Order of two Bloch levels at M in a simple cubic lattice with space group Pm3̄n

A particle in the infinite continuum has H = −∇² + V, with

V = 0.2 C₁ − 0.2 C₂ + 0.1 C₃
C₁ = cos(x + y) + cos(x − y) + cyclic
C₂ = cos 2x + cos 2y + cos 2z
C₃ = cos 2x cos y − cos 2x cos z + cyclic

Lengths are in units of a/2π and energies of (2πħ/a)²/2m, for a cube of side a. Reciprocal vectors G = (h, j, l) have integer entries, and |G|² = h² + j² + l².

At Bloch vector k = (1/2, 1/2, 0), sector A is even under (x, y, z) → (x, y, −z), and odd under (−y + π, −x + π, z + π) and (y + π, x + π, z + π). Sector B is even under (−x, y, z), (−y + π, −x + π, z + π) and (x, y, −z). Bound their lowest levels, E_A and E_B, and Δ = E_B − E_A. “+ cyclic” adds the two images, under x → y → z → x, of all the terms before it in its sum.

Bounds and percentage ranges are rounded outwards (lower limits down, upper ones up), and each term in a sum's upper bound is rounded up. Percentages and bounds on Δ come from the printed numbers.

Term by term V ≥ −(0.2×6 + 0.2×3 + 0.1×6) = −2.4, and subdividing the cell proves V ≥ v = −1.01.

Sector A has symmetrized waves of kinetic energy 0.5, 1.5, 2.5, …, of which 13 are needed.

function | kinetic energy t | mean square
f₁ = cos(x/2 + y/2) | 0.5 | 1/2
f₂ = cos(x/2 − y/2) cos z | 1.5 | 1/4
f₃ = cos(3x/2 + y/2) − cos(x/2 + 3y/2) | 2.5 | 1
f₄ = cos(3x/2 − y/2) + cos(x/2 − 3y/2) | 2.5 | 1
f₅ = cos(3x/2 + y/2) cos z + cos(x/2 + 3y/2) cos z | 3.5 | 1/2
f₆ = cos(3x/2 − y/2) cos z − cos(x/2 − 3y/2) cos z | 3.5 | 1/2
f₇ = cos(3x/2 + 3y/2) | 4.5 | 1/2
f₈ = cos(x/2 + y/2) cos 2z | 4.5 | 1/4
f₉ = cos(5x/2 + y/2) + cos(x/2 + 5y/2) | 6.5 | 1
f₁₀ = cos(5x/2 − y/2) − cos(x/2 − 5y/2) | 6.5 | 1
f₁₁ = cos(3x/2 + y/2) cos 2z − cos(x/2 + 3y/2) cos 2z | 6.5 | 1/2
f₁₂ = cos(5x/2 + y/2) cos z − cos(x/2 + 5y/2) cos z | 7.5 | 1/2
f₁₃ = cos(5x/2 + 3y/2) − cos(3x/2 + 5y/2) | 8.5 | 1

C₁f₁ = (1/2) f₁ + 2 f₂ + (1/2) f₄ + f₅ + (1/2) f₇
C₂f₁ = (1/2) f₄ + f₈ + (1/2) f₉
C₃f₁ = (1/4) f₃ − (1/2) f₆ + (1/4) f₁₀ + (1/2) f₁₁ − (1/2) f₁₂ + (1/4) f₁₃
Vf₁ = 0.1 f₁ + 0.4 f₂ + 0.025 f₃ + 0.2 f₅ − 0.05 f₆ + 0.1 f₇ − 0.2 f₈ − 0.1 f₉ + 0.025 f₁₀ + 0.05 f₁₁ − 0.05 f₁₂ + 0.025 f₁₃

So f₁ has energy θ = 0.5 + 0.1 = 0.6, and squared couplings (after normalization) w₂ = 0.4²/2 = 0.08, w₃ = 0.025²×2 = 0.00125, w₅ = 0.2² = 0.04, w₆ = 0.05² = 0.0025, w₇ = 0.1² = 0.01, w₈ = 0.2²/2 = 0.02, w₉ = 0.1²×2 = 0.02, w₁₀ = 0.025²×2 = 0.00125, w₁₁ = 0.05² = 0.0025, w₁₂ = 0.05² = 0.0025 and w₁₃ = 0.025²×2 = 0.00125. Orthogonal to f₁, H ≥ t + v ≥ 1.5 − 1.01 = 0.49. By the Schur complement, any E below 0.49 with Σ w/(t + v − E) ≤ θ − E is a lower bound. At E = 0.24 the sum is 0.08/0.25 + 0.00125/1.25 + 0.0425/2.25 + 0.03/3.25 + 0.02375/5.25 + 0.0025/6.25 + 0.00125/7.25 ≤ 0.320 + 0.001 + 0.019 + 0.010 + 0.005 + 0.001 + 0.001 = 0.357, and θ − E = 0.36, so E_A ≥ 0.24. Temple's inequality gives nothing from f₁, since 0.49, the bound on the sector's second level, doesn't exceed θ. V averages 0 in f₂, so f₁ + u f₂ has energy (0.6 + 0.4 u + 0.75 u²)/(1 + 0.5 u²), and u = −0.41 gives E_A ≤ 0.52.

Sector B starts at t = 0.5, 2.5, 3.5, …, of which nine are needed.

function | t | mean square
g₁ = cos(x/2) sin(y/2) | 0.5 | 1/4
g₂ = cos(3x/2) sin(y/2) − cos(x/2) sin(3y/2) | 2.5 | 1/2
g₃ = cos(3x/2) sin(y/2) cos z + cos(x/2) sin(3y/2) cos z | 3.5 | 1/4
g₄ = cos(3x/2) sin(3y/2) | 4.5 | 1/4
g₅ = cos(x/2) sin(y/2) cos 2z | 4.5 | 1/8
g₆ = cos(5x/2) sin(y/2) + cos(x/2) sin(5y/2) | 6.5 | 1/2
g₇ = cos(3x/2) sin(y/2) cos 2z − cos(x/2) sin(3y/2) cos 2z | 6.5 | 1/4
g₈ = cos(5x/2) sin(y/2) cos z − cos(x/2) sin(5y/2) cos z | 7.5 | 1/4
g₉ = cos(5x/2) sin(3y/2) − cos(3x/2) sin(5y/2) | 8.5 | 1/2

C₁g₁ = −(1/2) g₁ − (1/2) g₂ + g₃ + (1/2) g₄
C₂g₁ = (1/2) g₂ + g₅ + (1/2) g₆
C₃g₁ = −(1/4) g₂ − (1/2) g₃ + (1/2) g₄ + g₅ − (1/4) g₆ + (1/2) g₇ − (1/2) g₈ + (1/4) g₉
Vg₁ = −0.1 g₁ − 0.225 g₂ + 0.15 g₃ + 0.15 g₄ − 0.1 g₅ − 0.125 g₆ + 0.05 g₇ − 0.05 g₈ + 0.025 g₉

Here θ = 0.5 − 0.1 = 0.4, and w₂ = 0.225²×2 = 0.10125, w₃ = 0.15² = 0.0225, w₄ = 0.15² = 0.0225, w₅ = 0.1²/2 = 0.005, w₆ = 0.125²×2 = 0.03125, w₇ = 0.05² = 0.0025, w₈ = 0.05² = 0.0025 and w₉ = 0.025²×2 = 0.00125. E must stay below 2.5 − 1.01 = 1.49. At E = 0.28 the sum is 0.10125/1.21 + 0.0225/2.21 + 0.0275/3.21 + 0.03375/5.21 + 0.0025/6.21 + 0.00125/7.21 ≤ 0.084 + 0.011 + 0.009 + 0.007 + 0.001 + 0.001 = 0.113, and θ − E = 0.12, so E_B ≥ 0.28. Temple's inequality, with variance Σw = 0.18875, gives 0.4 − 0.18875/1.09 ≥ 0.22. V averages −0.15 in g₂, so g₁ + u g₂ has energy (0.4 − 0.9 u + 4.7 u²)/(1 + 2 u²), and u = 0.11 gives E_B ≤ 0.35.

So far −0.24 ≤ Δ ≤ 0.11, which leaves the order open. Now let P project on a sector's n functions of least kinetic energy, listed above or not. Ritz's upper bound ignores the rest. Schur's lower bound keeps the couplings to them, but lowers V to −1.01 among them. Aronszajn's lowers W = V + 1.01 ≥ 0 to WP(PWP)⁻¹PW, and also bounds the second level, which Temple's inequality needs.

sector | n | Ritz (upper) | Schur | Aronszajn | Temple | (upper − best lower)/splitting | time
A | 1 | 0.60 | 0.24 | 0.28 | −0.19 | 207% | 4 ms
A | 4 | 0.516 | 0.472 | 0.475 | 0.392 | 27% | 4 ms
A | 9 | 0.4896 | 0.4821 | 0.4823 | 0.4516 | 4.7% | 5 ms
A | 21 | 0.48332 | 0.48318 | 0.48318 | 0.48200 | 0.091% | 7 ms
A | 52 | 0.4831945 | 0.4831932 | 0.4831932 | 0.4831711 | 0.00084% | 17 ms
B | 1 | 0.400 | 0.289 | 0.300 | 0.250 | 65% | 5 ms
B | 3 | 0.345 | 0.325 | 0.326 | 0.305 | 12% | 4 ms
B | 7 | 0.3299 | 0.3287 | 0.3287 | 0.3259 | 0.78% | 5 ms
B | 16 | 0.328882 | 0.328860 | 0.328860 | 0.328735 | 0.014% | 6 ms
B | 37 | 0.32886189 | 0.32886184 | 0.32886184 | 0.32886144 | 3.2×10⁻⁵% | 8 ms

Hence −0.15433266 ≤ Δ ≤ −0.15433131, and B is lower. Among all the levels at this k (uncertified), E_A is shared by bands 3 and 4 and E_B is band 1.

First-order perturbation theory gives Δ = −0.2. Second order gives 0.6 − 0.08/1 − 0.00125/2 − 0.0425/3 − 0.03/4 − 0.02375/6 − 0.0025/7 − 0.00125/8 ≈ 0.4932366 for A, which is provably too high, by about 6.5% of |Δ|. For B it gives 0.4 − 0.10125/2 − 0.0225/3 − 0.0275/4 − 0.03375/6 − 0.0025/7 − 0.00125/8 ≈ 0.3288616, which is provably too low, by 0.00015% to 0.00019% of |Δ|.

Against E_B ≈ 0.328862, at n = 7 the Ritz value, 0.329808, is 0.000946 too high and the Schur bound, 0.328756, is 0.000106 too low. The omitted part of the state has mean kinetic energy 8.6 and mean potential −0.2 (uncertified), where the bound assumes −1.01. Giving every omitted function the least of their kinetic energies, 7.5, makes the Schur bound 0.328544, which multiplies its error by 3.0. Using the floor −2.4 instead makes the Schur bound 0.328503, which multiplies its error by 3.4.